Two-photon Rabi model: lowest level of a sector

A doublet (σz = ±1, σ₊ = σ₋† = |↑⟩⟨↓|) couples to an untruncated oscillator a. In units of a's quantum,
H = a†a + 1.5σz + 0.2(a² + a†²)(σ₊ + σ₋).
Enclose the lowest energy E among the states that H connects to |0,↑⟩ (no quanta).

Bounds are rounded outwards (lower ones down, upper ones up). Gaps, misses and percentage errors come from the printed numbers.

a²σ₋ annihilates |0,↑⟩, and a†²σ₋ and a†²σ₊ alternately generate |0,↑⟩, |2,↓⟩, |4,↑⟩, |6,↓⟩, |8,↑⟩, …. In this chain d(n) = ⟨n|H|n⟩ and β(n) = ⟨n−1|H|n⟩², counting sites from 0.
|4j,↑⟩: d(2j) = 4j + 1.5, β(2j) = 0.04(4j)(4j−1).
|4j+2,↓⟩: d(2j+1) = (4j+2) − 1.5 = 4j + 0.5, β(2j+1) = 0.04(4j+2)(4j+1).
Thus d = 1.5, 0.5, 5.5, 4.5, 9.5, 8.5, 13.5, 12.5, … and β = 0, 0.08, 0.48, 1.2, 2.24, 3.6, 5.28, 7.28, ….

For any weight q > 0, a link can lower the energy by at most qψ(n)² + (β/q)ψ(n−1)², by a completed square. So H ≥ diag R, with R(n) = d(n) − q(n) − β(n+1)/q(n+1) and q(0) = 0. The weights q(2j) = 0.5(4j) and q(2j+1) = 0.08(4j+2) give
R(2j) = 4j + 1.5 − 0.5(4j) − 0.5(4j+1) = 1,
R(2j+1) = 4j + 0.5 − 0.08(4j+2) − 0.08(4j+3) = 3.36j + 0.1.
So R = 1, 0.1, 1, 3.46, 1, … and E ≥ R(1) = 0.1.

Now keep sites 0 to 4 exact. For the tail, q(2j) = 0.8(4j) and q(2j+1) = 0.625(4j+2) give
R(2j) = 4j + 1.5 − 0.8(4j) − 0.064(4j+1) = 0.544j + 1.436,
R(2j+1) = 4j + 0.5 − 0.625(4j+2) − 0.05(4j+3) = 1.3j − 0.9.
Beyond site 4, R(n) ≥ R(5) = 1.7 ≥ x = 0.3326, so there the pivots of H − x, eliminated inwards by p(n) = d(n) − x − β(n+1)/p(n+1), are at least q(n). From q(5) = 6.25, rounding down:
p(4): 9.1674 − 3.6/6.25 → 8.5914
p(3): 4.1674 − 2.24/8.5914 → 3.9066
p(2): 5.1674 − 1.2/3.9066 → 4.8602
p(1): 0.1674 − 0.48/4.8602 → 0.0686
p(0): 1.1674 − 0.08/0.0686 → 0.0012
All are positive, so E ≥ 0.3326. The state ψ = (24, −100, 14, −4, 1) has Σψ² = 10789 and Σdψ² = 864 + 5000 + 1078 + 72 + 9.5 = 7023.5, and the links subtract 2(2400√0.08 + 1400√0.48 + 56√1.2 + 4√2.24) ≥ 3432.2, so ⟨H⟩ ≤ (7023.5 − 3432.2)/10789 ≤ 0.3329.

The coupling lowers the level by S = d(1) − E ≈ 0.167. Each row is a separate certificate, whose pivots keep more digits than the worked ones.
last site kept | lower (pivots) | upper (chain cut there) | gap/S | time
1 | 0.28 | 0.43 | 0.90 | 5 ms
2 | 0.3324 | 0.3382 | 0.035 | 4 ms
3 | 0.33256 | 0.33307 | 0.0031 | 4 ms
4 | 0.332702 | 0.332727 | 1.5e-4 | 4 ms
5 | 0.3327072 | 0.3327087 | 9.0e-6 | 4 ms
6 | 0.332707579 | 0.332707650 | 4.3e-7 | 4 ms

The bound 0.1 misses by 139% of S, of which 30% is ⟨R⟩ − R(1) and 70% the dropped squares. Uncertified, ⟨a†a⟩ ≈ 1.94 and ⟨σz⟩ ≈ −0.854.

Second-order perturbation theory about site 1 gives 0.5 − 0.08/1 − 0.48/5 ≈ 0.3240, which is too low by 5.2% of S. Without the even links (rotating-wave approximation) the lowest level is in the pair |0,↑⟩, |2,↓⟩, at 1 − √(0.5² + 0.08) ≈ 0.4255, which is too high by 56% of S.

With the couplings scaled by λ, new round weights, and the miss and S taken from each row's upper bound:
λ | bound from the least R | E | its miss/S
0.25 | 0.4750 | [0.4890, 0.4891] | 129%
0.5 | 0.4000 | [0.4566, 0.4567] | 131%
1.5 | −0.432 | [0.135, 0.136] | 156%
2 | −1.100 | [−0.146, −0.145] | 148%